Exactly solvable pieces for the spin-1/2 Heisenberg model on the simplex-decorated hyperhoneycomb lattice, J = (1, 1, 2/3, 1/3)

Spins 1/2 sit on the infinite hyperhoneycomb lattice with every site replaced by a fully connected group of sites, one for each of its bonds. Its 3D cell has twelve sites (A1 to A8, B1 to B4), and B4(0,0,−1) is B4 shifted by (0,0,−1) cells. Each cell's 18 bonds form four symmetry classes:
class 1, J₁ = 1: A1–B1, A2–B2, A3–B1, A4–B3, A5–B3, A6–B4, A7–B2, A8–B4 (making three-site paths)
class 2, J₂ = 1: A1–A3, A2–A7, A4–A5, A6–A8 (making dimers)
class 3, J₃ = 2/3: B1–B3, B2–B4(0,0,−1) (making dimers)
class 4, J₄ = 1/3: A1–A2, A3–A7(0,1,0), A4–A6, A5–A8(−1,0,0) (making dimers)
H = Σ J Sᵢ·Sⱼ counts each bond once, with ħ = 1. Bound the ground-state energy per site, e.

Decimal bounds are rounded outwards (lower ones down, upper ones up). Gaps and percentages come from the printed numbers.

Let cₖ be the mean of ⟨S·S⟩ over class k. The classes have 2/3, 1/3, 1/6 and 1/3 bonds per site, so e = (2/3)c₁ + (1/3)c₂ + (1/9)c₃ + (1/9)c₄. An operator inequality on a small piece, averaged over its symmetry copies, constrains c₁, c₂, c₃ and c₄ in any state. Minimizing e under such constraints gives a lower bound. A piece's sites are numbered as listed, and a sum of spins shares its letter with its quantum number.

Single bonds allow −3/4 ≤ c₁, c₂, c₃, c₄ ≤ 1/4, so e ≥ −11/12, with the optimum c = (−3/4, −3/4, −3/4, −3/4).

Stars.
(a) On the two-arm star {A1, A3, B1}, K = S₂+S₃ and T = S₁+K give S₁·K = (1/2)T(T+1) − (1/2)K(K+1) − 3/8, with minimum −1 at (K, T) = (1, 1/2) (next 0 at (0, 1/2), then 1/2 at (1, 3/2)). Its bonds 1–3 (class 1) and 1–2 (class 2) give c₁ + c₂ ≥ −1, which the last optimum's −3/2 violates.
(b) The two-arm star {B1, A1, A3} has the levels of (a). Its two bonds of class 1 give 2c₁ ≥ −1, which the last optimum's −3/2 violates.
(c) On the three-arm star {A1, A2, A3, B1}, K = S₂+S₃+S₄ and T = S₁+K give S₁·K = (1/2)T(T+1) − (1/2)K(K+1) − 3/8, with minimum −5/4 at (K, T) = (3/2, 1) (next −3/4 at (1/2, 0), then 1/4 at (1/2, 1)). Its bonds 1–4 (class 1), 1–3 (class 2) and 1–2 (class 4) give c₁ + c₂ + c₄ ≥ −5/4, which the last optimum's −9/4 violates.
(d) The three-arm star {B1, A1, A3, B3} has the levels of (c). Its bonds 1–2, 1–3 (class 1) and 1–4 (class 3) give 2c₁ + c₃ ≥ −5/4, which the last optimum's −9/4 violates.
By (a), (b), (c) and (d), e = (2/9)(c₁ + c₂) + (1/18)(2c₁) + (1/9)(c₁ + c₂ + c₄) + (1/9)(2c₁ + c₃) ≥ −2/9 − 1/18 − 5/36 − 5/36 = −5/9, now at c = (−1/2, −1/2, −1/4, −1/4).

Simplices.
(e) On the triangle {A1, A3, B1}, T = S₁+S₂+S₃ gives S₁·S₂ + S₁·S₃ + S₂·S₃ = (1/2)T(T+1) − 9/8, with minimum −3/4 at T = 1/2 (next 3/4 at 3/2). Its bonds 1–3, 2–3 (class 1) and 1–2 (class 2) give 2c₁ + c₂ ≥ −3/4, which the last optimum's −3/2 violates.
By c₃ ≥ −3/4, (c), (d) and (e), e = (1/18)c₃ + (1/9)(c₁ + c₂ + c₄) + (1/18)(2c₁ + c₃) + (2/9)(2c₁ + c₂) ≥ −1/24 − 5/36 − 5/72 − 1/6 = −5/12, now at c = (−1/4, −1/4, −3/4, −3/4).

Pieces with weighted inner bonds.
(f) On the tailed triangle {A1, A2, A3, B1}, K = S₃+S₄, L = S₂+K and T = S₁+L give 2S₁·L + S₃·S₄ = T(T+1) − L(L+1) + (1/2)K(K+1) − 3/2, with minimum −9/4 at (K, L, T) = (0, 1/2, 0) and (1, 3/2, 1) (next −5/4 at (1, 1/2, 0)). Its bonds 1–4, 3–4 (class 1), 1–3 (class 2) and 1–2 (class 4), counted with their weights, give 3c₁ + 2c₂ + 2c₄ ≥ −9/4, which the last optimum's −11/4 violates.
(g) The tailed triangle {B1, B3, A1, A3} has the levels of (f). Its bonds 1–3, 1–4 (class 1), 3–4 (class 2) and 1–2 (class 3), counted with their weights, give 4c₁ + c₂ + 2c₃ ≥ −9/4, which the last optimum's −11/4 violates.
The new optimum also rests on a piece of an earlier kind.
(h) The two-arm star {A1, A2, A3} has the levels of (a). Its bonds 1–3 (class 2) and 1–2 (class 4) give c₂ + c₄ ≥ −1, which the last optimum's −1 just meets.
By (h), (e), (f) and (g), e = (1/27)(c₂ + c₄) + (1/6)(2c₁ + c₂) + (1/27)(3c₁ + 2c₂ + 2c₄) + (1/18)(4c₁ + c₂ + 2c₃) ≥ −1/27 − 1/8 − 1/12 − 1/8 = −10/27, now at c = (−1/12, −7/12, −2/3, −5/12).

Trial states give upper bounds.
Point the spins in a plane, with A1 at 0°, A2 at 180°, A3 at 120°, A4 at 180°, A5 at 300°, A6 at 0°, A7 at 300°, A8 at 120°, B1 at 240°, B2 at 60°, B3 at 60°, B4 at 240° in every cell. Then c₁ = (1/4)cos 120°, c₂ = (1/4)cos 120°, c₃ = (1/4)cos 180° and c₄ = (1/4)cos 180°, so e ≤ −13/72 < −0.1805.
Or isolate the bonds {A1, A3}, {A2, A7}, {A4, A5} and {A6, A8} and the bonds {B1, B3} and {B2, B4(0,0,−1)}, repeated in every cell. Rotation-averaged ground states make all other bonds vanish. So e ≤ (−4 × 3/4 − 2 × 1/2)/12 = −1/3 < −0.3333.

Each row keeps the pieces above it, except in the last column. Gaps run from the exact fractions above to the −1/3 of the product of pieces, relative to its magnitude.
pieces added | inequalities kept for these pieces (the strongest for each left side) | e ≥ | gap | e ≥ from these and single bonds
single bonds | 8 | −0.9167 | 175% | −0.9167
stars | 7 | −0.5556 | 67% | −0.5556
simplices | 1 | −0.4167 | 25% | −0.4167
pieces with weighted inner bonds | 6 | −0.3704 | 11% | −0.4945
The last column also rests on:
  for simplices, e = (1/9)c₃ + (1/9)c₄ + (1/3)(2c₁ + c₂) ≥ −1/12 − 1/12 − 1/4 = −5/12
  for pieces with weighted inner bonds, e = (1/45)(−c₃) + (7/45)(−c₄) + (2/15)(3c₁ + 2c₂ + 2c₄) + (1/15)(4c₁ + c₂ + 2c₃) ≥ −1/180 − 7/180 − 3/10 − 3/20 = −89/180
Of the inequalities kept in all rows together, six aren't printed above, as no bound in the table needs them.

So −0.3704 ≤ e ≤ −0.3333. The product of pieces, with c = (0, −3/4, −3/4, 0), leaves slack 1/4 in (h), 0 in (e), 3/4 in (f) and 0 in (g). Multiplied by 1/27, 1/6, 1/27 and 1/18, that is 25%, 0%, 75% and 0% of the gap of 1/27. With e ≤ −1/3, the inequalities above force −0.500 ≤ c₁ ≤ 0.042; c₃ ≤ −0.125; −0.700 ≤ c₄ ≤ 0.000.

Varying J₄ alone also uses:
  c₁ + c₄ ≥ −1, from equal weights on the two-arm star {A1, A2, B1}
The bound is then a broken line:
J₄ | optimal c | e ≥
0 to 1/6 | (0, −3/4, −3/4, −1/4) | −1/3 − (1/12)J₄
1/6 to 2/3 | (−1/12, −7/12, −2/3, −5/12) | −35/108 − (5/36)J₄
2/3 to 11/12 | (−5/12, 1/12, −1/3, −7/12) | −31/108 − (7/36)J₄
11/12 to 2 | (−1/4, 0, −5/8, −3/4) | −17/72 − (1/4)J₄